Delsarte–Yudin bounds for 25 particles on a circle with the double-Gaussian potential exp(−0.6r²) − 0.5 exp(−1.8r²)

N = 25 classical particles lie on the unit circle in ℝ², and r is the chord between two. The energy E sums exp(−0.6r²) − 0.5 exp(−1.8r²) over all 300 pairs, and E₀ is its minimum. Particles may coincide.

Bounds, including those on the energy's second difference in N, are rounded outwards (lower ones down, upper ones up). Gaps and the slack on the trial come from the printed bounds.

Write exp(−0.6r²) − 0.5 exp(−1.8r²) as f(t), with t = x·y = 1 − r²/2. For a pair at the angle θ put P_k(t) = cos kθ. By the addition theorem, each structure factor S_k = 1 + (2/25) Σ_pairs P_k(t) is a sum of squares. For h = Σ c_k P_k,
E = 312.5 c₀ − 12.5 h(1) + Σ_pairs (f − h) + 12.5 Σ_(k≥1) c_k S_k,
so E₀ ≥ 312.5 c₀ − 12.5 h(1) if h ≤ f and c₁, c₂, … ≥ 0. Numerically f = 0.310 + 0.245 P₁ + 0.00581 P₂ − 0.0327 P₃ − 0.0187 P₄ − 0.00683 P₅ − 0.00198 P₆ + … The negative P₃ term rules out h = f.

Linear programs find h, and interval arithmetic proves h ≤ f. The dual optimum (uncertified) gives a particle w partners at each contact point t, and its first negative S_k shows the least degree worth trying next.
degree | t (w) with w ≥ 0.01 | f(t) | lower bound | next S_k ≤ −0.002 (k ≤ 30) | seconds
1 | −0.337 (18.7), 1 (5.3) | 0.197, 0.5 | 79.167 | S₂ = −8.2 | 0.03
2 | −0.5 (16.7), 1 (7.3) | 0.163, 0.5 | 79.8001 | – | 0.03

The best of 300 descents puts the particles on 3 sites, to within r = 0.02: 1 site holding 9 and 2 sites holding 8. Pairs of sites lie at t = −0.522 (×2), −0.454 (×1). Its S_k start 0.017, 0.12, 25, 0.0061, 0.33, 25. Its verified energy gives 79.8001 ≤ E₀ ≤ 79.8782. Random positions average 93.03, so the correlation energy (the amount that the upper bound saves) is 13.15. Relative to the correlation energy, the gap is 5.4% at degree 1 and 0.59% at 2.

A short certificate is exactly
h = 0.275359 + 0.21317 P₁ + 0.01147 P₂,
with h ≤ f proved on 11 subintervals. It has h(1) = 0.499999 against f(1) = 0.5, so E₀ ≥ 79.7997. Its slack on the trial is 0.0785. From unrounded values, the S_k supply 78.1% of that, including S₁ (56.3%) and S₂ (21.8%). The table shares out the rest, assigning the trial's pairs to the nearest local minimum of f − h.
t | P₁, P₂ | f | h | pairs | share of slack
−0.5 | −0.5, −0.5 | 0.163041 | 0.163039 | 208 | 21.8%
1 | 1, 1 | 0.500000 | 0.499999 | 92 | 0.1%

The same h gives E₀ ≥ 0.1376795N² − 0.2499995N for every N.
N | lower | trial's sites × occupancy | upper
23 | 67.0824 | 2×8 + 1×7 | 67.1573
24 | 73.303404 | 3×8 | 73.303795
25 | 79.7997 | 1×9 + 2×8 | 79.8782
26 | 86.5713 | 2×9 + 1×8 | 86.6465
27 | 93.618369 | 3×9 | 93.618866
With the best bounds for 25, this puts E₀(26) − 2E₀(25) + E₀(24) between 0.11 and 0.36.

Must particles come close? If all pairs have r ≥ r₀, h ≤ f is only needed there, and degree 30 gives E ≥ 79.8203 for r₀ = 0.02 and E ≥ 79.9261 for r₀ = 0.05. The last exceeds the upper bound, so every ground state has a pair with r < 0.05.